Stark shift of ethylphosphine at 200 kV/cm

Treat ethylphosphine (SMILES CCP), with the dihedral C–C–P–(lone pair) near 60°, as a rigid rotor with principal axes a, b and c, ignoring nuclear spin and any torsion or inversion (whose tunnelling can average away a component of a real dipole). Its calculated dipole (B3LYP/def2-SVPD) is 0.87 D along the a axis, 0.69 D along the b axis and 0.47 D along the c axis. With no angular momentum about the field, a state is a function of the field's direction n = (x, y, z) in the frame (a, b, c). In GHz, with its rounded rotational constants, a coupling of 0.5034 per D·kV/cm and L = −i n×∇ on the unit sphere,

H = 25.8 L_x² + 4.97 L_y² + 4.54 L_z² − 87.6x − 69.5y − 47.3z.

Bound its lowest eigenvalue E, and how well 200 kV/cm orients the dipole. All claims are about this model, not about experiment.

Bounds, including derived ones and any figure marked "at least", are rounded outwards (lower ones down, upper ones up), and the field term's minimum is rounded down. Gaps and percentages come from the printed bounds.

The field term alone gives E ≥ −121.414. To use the kinetic energy, take Barta's bound E ≥ min Hψ/ψ with ψ = exp(k·n). The linear part of this local energy is (9.51k_x − 87.6)x + (30.34k_y − 69.5)y + (30.77k_z − 47.3)z, and the rest is −25.8(n×k)_x² − 4.97(n×k)_y² − 4.54(n×k)_z². Cancelling the linear part, with k ≈ (9.21, 2.29, 1.54), proves E ≥ −609, worse than before. The better choice k = (1.9, 0.95, 0.645) has

Hψ/ψ ≈ −69.531x − 40.677y − 27.453z − 6.165x² + 16.389xy + 12.181xz − 27.123y² + 31.618yz − 41.226z².

Add 51.54(x² + y² + z² − 1), which is zero, and complete the squares:

45.38(x + 0.1806y + 0.1342z − 0.7662)² + 22.94(y + 0.6413z − 0.613)² + 0.0638(z − 0.6877)² − 86.825.

Done in exact fractions, this gives E ≥ −86.83.

From above, k = (2.4, 1.2, 0.8) has |⟨n⟩| = coth 2|k| − 1/(2|k|) = 0.821456, with |k| = 2.80000, and energy (0.821456/2.80000)(4.755·2.4² + 15.17·1.2² + 15.385·0.8² − 87.6·2.4 − 69.5·1.2 − 47.3·0.8). Hence E ≤ −79.91.

For a convergent ladder, keep the spherical harmonics up to J, and within the rest replace the field term by its minimum, about −121.414. That lowers H and leaves only shell J + 1 coupled; higher shells lie above 4.54(J + 2)(J + 3) − 121.414. At J = 0 the coupled levels solve E = −87.6²/[3(−111.9 − E)] − 69.5²/[3(−91.1 − E)] − 47.3²/[3(−90.6 − E)], and the bound is the least of all these.

J | lower | Ritz (upper) | gap/|E| | time
0 | −140 | 0 | 174% | 7 ms
1 | −120 | −61 | 73% | 5 ms
2 | −94 | −76 | 22% | 5 ms
3 | −81.1 | −79.8 | 1.6% | 5 ms
4 | −80.347 | −80.286 | 0.076% | 7 ms
5 | −80.3178 | −80.3154 | 0.0030% | 8 ms
6 | −80.316904 | −80.316839 | 8.1×10⁻⁵% | 10 ms
7 | −80.316884 | −80.316881 | 3.7×10⁻⁶% | 10 ms

So the exponentials miss E by 8.1% from below and 0.51% from above, and the ladder passes them at J = 3 and J = 4. Second-order perturbation theory, −(87.6²/9.51 + 69.5²/30.34 + 47.3²/30.77)/3 = −346, is too low by at least 260. Harmonic libration about the field, with quanta 33.69 and 60.13, gives half their sum less 121.414, or −74.5, too high by at least 5.8. Taken alone, the dipole along a gives [−61.173, −61.172], the dipole along b gives [−32.548, −32.547] and the dipole along c gives [−17.912, −17.911]; their sum is too low by at least 31.

E is concave in the field, and its slope against the relative field is −√(87.6² + 69.5² + 47.3²)⟨cos⟩, for the angle between dipole and field. At 198 and 202 kV/cm it is at least −79.3398 and −81.2953, against at most −80.3168 midway. So (−79.3398 + 80.3168)/0.01 ≤ √(87.6² + 69.5² + 47.3²)⟨cos⟩ ≤ (−80.3168 + 81.2953)/0.01, and for ethylphosphine ⟨cos⟩ lies in [0.8046, 0.8060]. The last Ritz state has ⟨n⟩ = (0.694, 0.365, 0.246), uncertified, for a dipole along (0.721, 0.572, 0.39). The next eigenvalue of this H, 9.51 above E without a field, lies in [−44.16593, −44.16587] by the last row's matrices, which is 36.1509 to 36.1511 above it.

Gaps and ratios use the printed bounds unless stated. Intermediate decimals and uncertified values are each rounded from full precision. The comparisons with E use the table's best bounds, which are tighter than the worked exponentials'.